Moment bounds for two spin-3/2 ions joined by a ligand at 100°

The cluster has eight orbitals and 10 electrons, with model parameters in eV:
- ions A and B: orbitals d₁, d₂ and d₃ at ε = −16; U = 8, J = 1
- ligand L: orbitals x and y at ε = −6; U = 4, J = 1.2
Each atom has Σ εᵢnᵢ + U Σ nᵢ↑nᵢ↓, plus Kanamori's (U − 5J/2)nᵢnⱼ − 2J Sᵢ·Sⱼ + J(c†ᵢ↑c†ᵢ↓cⱼ↓cⱼ↑ + h.c.) for each pair of its orbitals. The hopping −t Σσ (c†ᵢσ cⱼσ + h.c.) has t = 0.61 for A(d₁)–L(x); t = −0.61 for B(d₁)–L(x); t = 0.51 for A(d₁)–L(y) and B(d₁)–L(y); t = 0.1 for A(d₁)–B(d₁).

E(S) is this finite model's lowest energy with total spin S, measured from −78 eV, the rounded minimum without hopping. Do high-degree operators on single atoms or bilinears between atoms give the better lower bound?

Bounds are rounded outwards (lower ones down, upper ones up). Gaps and percentages come from the printed numbers, and those marked ≤ are rounded up.

Writing n(s) for n electrons with spin s, the interacting atoms have these lowest energies at and near their fillings:
- A and B: 2(0) at −25; 2(1) at −27; 3(1/2) at −30; 3(3/2) at −33; 4(0) at −27; 4(1) at −29
- L: 2(0) at −9.2; 2(1) at −11.6; 3(1/2) at −12; 4(0) at −12

Without hopping, a lowest state has 3(3/2) on A, 4(0) on L and 3(3/2) on B, at −33 − 12 − 33. With it, numerical eigenvectors give E(0) ≤ −0.30734, E(1) ≤ −0.30658, E(2) ≤ −0.30505 and E(3) ≤ −0.3027. For certified lower bounds we minimize ⟨H⟩ over symmetric moments that make ⟨X†Y⟩ positive semidefinite for X and Y in one list for the whole cluster, in a state annihilated by Σnᵢ − 10, by the total Sᶻ − S and S⁺, and by operators that lead to an impossible sector. The list always has 1, c, c† and the bilinears within each atom.

One route adds the bilinears between atoms, which gives the D, Q and G conditions. The other makes each interacting atom's density matrix positive, and adds the spin-½ parts of its cubic operators c†cc and quintic ones c†c†ccc, with adjoints, in which just one orbital, a hopping one, appears an odd number of times. For example, with A's orbitals numbered in order, the commutator of c₁↑ with that atom's energy is −16c₁↑ + 8n₁↓c₁↑ + 5n₂↑c₁↑ + 6n₂↓c₁↑ − S⁻₂c₁↓ + c†₁↓c₂↓c₂↑ + 5n₃↑c₁↑ + 6n₃↓c₁↑ − S⁻₃c₁↓ + c†₁↓c₃↓c₃↑. Spin dressing adds Sᶻc↑ + S⁻c↓, with an ion's spin and another atom's hopping electron.

constraints | moments for each S | seconds | E(0) ≥ | E(1) ≥ | E(2) ≥ | gap/|E(0)|
atomic density matrices | 125, 249, 249 | 0.8 | −0.551 | −0.490 | −0.3978 | 79%
those + cubic | 245, 489, 489 | 1.9 | −0.3176 | −0.3169 | −0.3136 | 3.3%
those + cubic + quintic | 885, 1769, 1769 | 21 | −0.3159 | −0.3153 | −0.3122 | 2.8%
DQG | 159, 364, 364 | 1 | −0.30817 | −0.30707 | −0.30507 | 0.27%
DQG + atomic density matrices | 201, 447, 447 | 2.1 | −0.30816 | −0.30704 | −0.30507 | 0.27%
both routes | 921, 1887, 1887 | 22 | −0.30750 | −0.30697 | −0.30506 | 0.052%
both + spin dressing | 1124, 2343, 2343 | 39 | −0.30738 | −0.30669 | −0.30506 | ≤0.02%

For the singlet, which hopping takes down to −0.307 eV, the atomic route leaves 10 times the gap that DQG does. The trial states put the triplet 0.76 meV above the singlet, and the table proves at least 0.65 meV. These are some uncertified optimal moments for S = 0, each rounded on its own, where a hop is Σσ (c†c + h.c.).

mean of | first row | with cubic | DQG | last row | trial state, symmetrized
electrons in A(d₁) | 1.000 | 1.015 | 1.035 | 1.035 | 1.035
electrons in A(d₂) | 1.020 | 1.012 | 1.000 | 1.000 | 1.000
electrons in L(x) | 1.921 | 1.955 | 1.957 | 1.957 | 1.957
electrons in L(y) | 1.997 | 1.970 | 1.974 | 1.973 | 1.973
electrons in B(d₁) | 1.000 | 1.015 | 1.035 | 1.035 | 1.035
electrons in B(d₂) | 1.020 | 1.012 | 1.000 | 1.000 | 1.000
spin squared on A | 3.678 | 3.681 | 3.688 | 3.688 | 3.688
spin squared on B | 3.678 | 3.681 | 3.688 | 3.688 | 3.688
hop A(d₁)–L(x) | 0.552 | 0.306 | 0.296 | 0.292 | 0.292
hop A(d₁)–L(y) | 0.020 | 0.239 | 0.219 | 0.224 | 0.224
hop A(d₁)–B(d₁) | 1.841 | 0.098 | 0.092 | 0.073 | 0.072
hop L(x)–B(d₁) | −0.552 | −0.306 | −0.296 | −0.292 | −0.292
spin product of A and B | −3.648 | −3.653 | −3.662 | −3.662 | −3.662

Scaling every hopping changes the comparison as follows.

S | factor | E(S) ≤ | with cubic | gap | DQG | gap
0 | 0.25 | −0.019896 | −0.02008 | 0.92% | −0.019950 | 0.27%
0 | 0.5 | −0.07904 | −0.0803 | 1.6% | −0.07928 | 0.30%
0 | 2 | −1.1177 | −1.218 | 9.0% | −1.1203 | 0.23%
0 | 4 | −3.5547 | −4.162 | 17% | −3.5705 | 0.44%
1 | 0.25 | −0.019861 | −0.02007 | 1.1% | −0.019885 | 0.12%
1 | 0.5 | −0.07887 | −0.0802 | 1.7% | −0.07899 | 0.15%
1 | 2 | −1.1146 | −1.2098 | 8.5% | −1.1169 | 0.21%
1 | 4 | −3.5417 | −4.129 | 17% | −3.5567 | 0.42%
2 | 0.25 | −0.019790 | −0.01998 | 0.96% | −0.019791 | ≤0.01%
2 | 0.5 | −0.078546 | −0.0798 | 1.6% | −0.078548 | ≤0.01%
2 | 2 | −1.10844 | −1.1783 | 6.3% | −1.10855 | ≤0.01%
2 | 4 | −3.51479 | −3.927 | 12% | −3.51559 | 0.023%